A moment hierarchy for spins 1 on a polyhedron of 18 triangles and 3 quadrilaterals

All 14 sites have spin s = 1. H = Σ J Sᵢ·Sⱼ over 33 bonds:
J = 1 on the path 1–2–…–14, 1–4, 1–6, 2–4, 2–6, 2–9, 2–10, 3–10, 3–12, 4–12, 4–14, 5–13, 6–8, 6–9, 7–13, 8–10, 8–11, 8–13, 10–12, 11–13, 12–14
It has 4,782,969 states and 6 site symmetries. Enclose its ground-state energy E₀.

Bounds are rounded outwards (lower ones down, upper ones up). Gaps and percentages come from the printed bounds.

Luttinger–Tisza. As a matrix, J + diag(μ) ⪰ 0 for μ = 1.83 on {1,7,14}, 2.46 on {2,8,12}, 2.1 on {3,9,11}, 4.12 on {4,6,13}, 3 on {5} and 2.92 on {10}. Then H + ½Σ μSᵢ² is a sum of squares, and E₀ ≥ −½Σ μ s(s+1) = −½(3×1.83×2 + 3×2.46×2 + 3×2.1×2 + 3×4.12×2 + 3×2 + 2.92×2) ≥ −37.450. With s² instead, unentangled states have ⟨H⟩ ≥ −18.725.

Or split H into solvable pieces and their symmetry images, and add up the minima. S(A) sums the spins on the sites A:
  0.5 S₄·S(1,5,14) ≥ −0.5×1×(3 + 1) = −2; likewise S₆·S(1,5,7) and S₁₃·S(5,7,14)
  0.5 S₅·S(4,6,13) ≥ −0.5×1×(3 + 1) = −2
  0.25 S(1,2,4)² ≥ 0; likewise S(1,2,6)², S(4,12,14)², S(6,7,8)², S(7,8,13)² and S(12,13,14)²
  0.25 S(2,3,4)² ≥ 0; likewise S(2,6,9)², S(3,4,12)², S(6,8,9)², S(8,11,13)² and S(11,12,13)²
  0.25 S(2,3,10)² ≥ 0; likewise S(2,9,10)², S(3,10,12)², S(8,9,10)², S(8,10,11)² and S(10,11,12)²
Pairs in several pieces get their full J: 2×0.5 = 1 on 1–2, 1–4, 2–3, 2–4, 2–10, 3–4, 3–10, 4–5 (and pairs equivalent by symmetry). Subtract the squares' s(s+1) terms, 13.5×2 = 27. So E₀ ≥ −3×2 − 2 − 27 = −35. Luttinger–Tisza's optimum would make 0.5 S₅·S(4,6,13) ≈ −3.0, below its minimum.

From above, couple spins of sizes a and b to c (a ⊗ b → c), step by step. In a coupled state Sᵢ acts as gᵢS(A) (projection theorem), with g = 1 at first. Joining A to B adds the energy K times the product S(A)·S(B), where K = Σ J gᵢgⱼ over the bonds between them:
  Align S(1,5,14) to 3: g = 1/3.
  Align S(2,8,12) to 3: g = 1/3.
  Align S(3,9,11) to 3: g = 1/3.
  Align S(6,13) to 2: g = 1/2.
  S(2,8,12) with S(3,9,11), 3 ⊗ 3 → 3: product (12 − 12 − 12)/2 = −6, K = 6×1×(1/3)×(1/3) = 2/3, energy −4; g scales by 1/2 and 1/2.
  S(2,3,8,9,11,12) with S₁₀, 3 ⊗ 1 → 2: product (6 − 12 − 2)/2 = −4, K = 6×1×(1/6) = 1, energy −4; g scales by (12 − 4)/6 = 4/3 and −1/3.
  S(1,5,14) with S(2,3,8…12), 3 ⊗ 2 → 5: product (30 − 12 − 6)/2 = 6, K = 2×1×(2/9)×(1/3) = 4/27, energy 8/9; g scales by (12 + 6)/30 = 3/5 and 2/5.
  S(1,2,3,5,8…12,14) with S₄, 5 ⊗ 1 → 4: product (20 − 30 − 2)/2 = −6, K = 3×1×(1/5) + 3×1×(4/45) = 13/15, energy −5.2; g scales by (30 − 6)/20 = 6/5 and −1/5.
  S(1…5,8…12,14) with S₇, 4 ⊗ 1 → 5: product (30 − 20 − 2)/2 = 4, K = 1×(8/75) = 8/75, energy 32/75; g scales by (20 + 4)/30 = 4/5 and 1/5.
  S(1…5,7…12,14) with S(6,13), 5 ⊗ 2 → 3: product (12 − 30 − 6)/2 = −12, K = 4×1×(24/125)×(1/2) + 6×1×(32/375)×(1/2) + 2×1×(1/5)×(1/2) = 0.84, energy −10.08.
So E₀ ≤ −2×4 + 8/9 − 5.2 + 32/75 − 10.08 = −4942/225, with S = 3.

Matrix-product states of spin 2 keeping 10, 30, 100 and 300 multiplets (6 s) certify E₀ ≤ −22.809, −23.561, −23.756 and −23.770. From below, minimize ⟨H⟩ over moments that obey ⟨O†O⟩ ≥ 0 for O in a growing span of operators, and two commutator conditions that any ground state meets. Quadratics are Sᵢ·Sⱼ, Sᵢ×Sⱼ and the symmetric traceless tensors SᵢᵃSⱼᵇ (also with i = j). Gaps are relative to the best trial energy, −23.770:
  the identity and the 14 spins, which is Luttinger–Tisza with the best μ (25 moments, <0.1 s): E₀ ≥ −37.433, gap 57%
  + quadratics on the 33 bonds (346 moments, 0.2 s): E₀ ≥ −25.668, gap 8.0%
  + quadratics on 81 pairs within distance 2 (832 moments, 1 s): E₀ ≥ −24.554, gap 3.3%
  + quadratics on all 91 pairs (836 moments, 1 s): E₀ ≥ −24.448, gap 2.9%
  + ⟨[H, Sᵢ·Sⱼ×Sₖ]⟩ = 0 (836 moments, 1 s): E₀ ≥ −24.415, gap 2.7%
  + ⟨[O†, [H, O]]⟩ ≥ 0 (836 moments, 4 s): E₀ ≥ −24.344, gap 2.4%
So −1.7389 ≤ E₀/14 ≤ −1.6978. Entanglement gains at least −18.725 + 23.77 = 5.045, and the enclosure's width, 0.574, is 11% of that.

The quadratics gain 12.985 in reaching −24.448. That bound falls to −25.677 (9% of the gain lost) without Sᵢ·Sⱼ, falls to −30.395 (46% of the gain lost) without Sᵢ×Sⱼ and falls to −24.452 (under 1% of the gain lost) without the tensors.

Uncertified mean ⟨Sᵢ·Sⱼ⟩ in the last relaxation (trial state in brackets), for 39 of the 91 pairs:
  distance 1: −0.488 (−0.481) on 3 pairs like 1–2, −1.067 (−1.092) on 6 pairs like 1–4, −0.894 (−0.951) on 6 pairs like 2–3, −0.350 (−0.225) on 6 pairs like 2–4, −0.527 (−0.416) on 3 pairs like 2–10, −0.636 (−0.653) on 3 pairs like 3–4, −0.614 (−0.617) on 3 pairs like 3–10
  distance 2: 0.811 (0.790) on 6 pairs like 1–3
  distance 3: 0.666 (0.675) on 3 pairs like 1–11
The pieces' gap of 47% arises as the trial state's unrounded correlations give 0.5 S₄·S(1,5,14) ≈ −1.70 against −2, 0.5 S₅·S(4,6,13) ≈ −1.83 against −2, 0.25 S(1,2,4)² ≈ 0.60 against 0, 0.25 S(2,3,4)² ≈ 0.59 against 0 and 0.25 S(2,3,10)² ≈ 0.51 against 0.

With ⟨H⟩ at most the trial energy, quadratics and commutators certify that in any ground state ⟨Sᵢ·Sⱼ⟩, averaged over the 6 pairs like 2–4, is in [−0.824, 0.275], which leaves its sign open. Likewise 2.1 ≤ S(S+1) ≤ 15.6, so the total spin is between 2 and 3.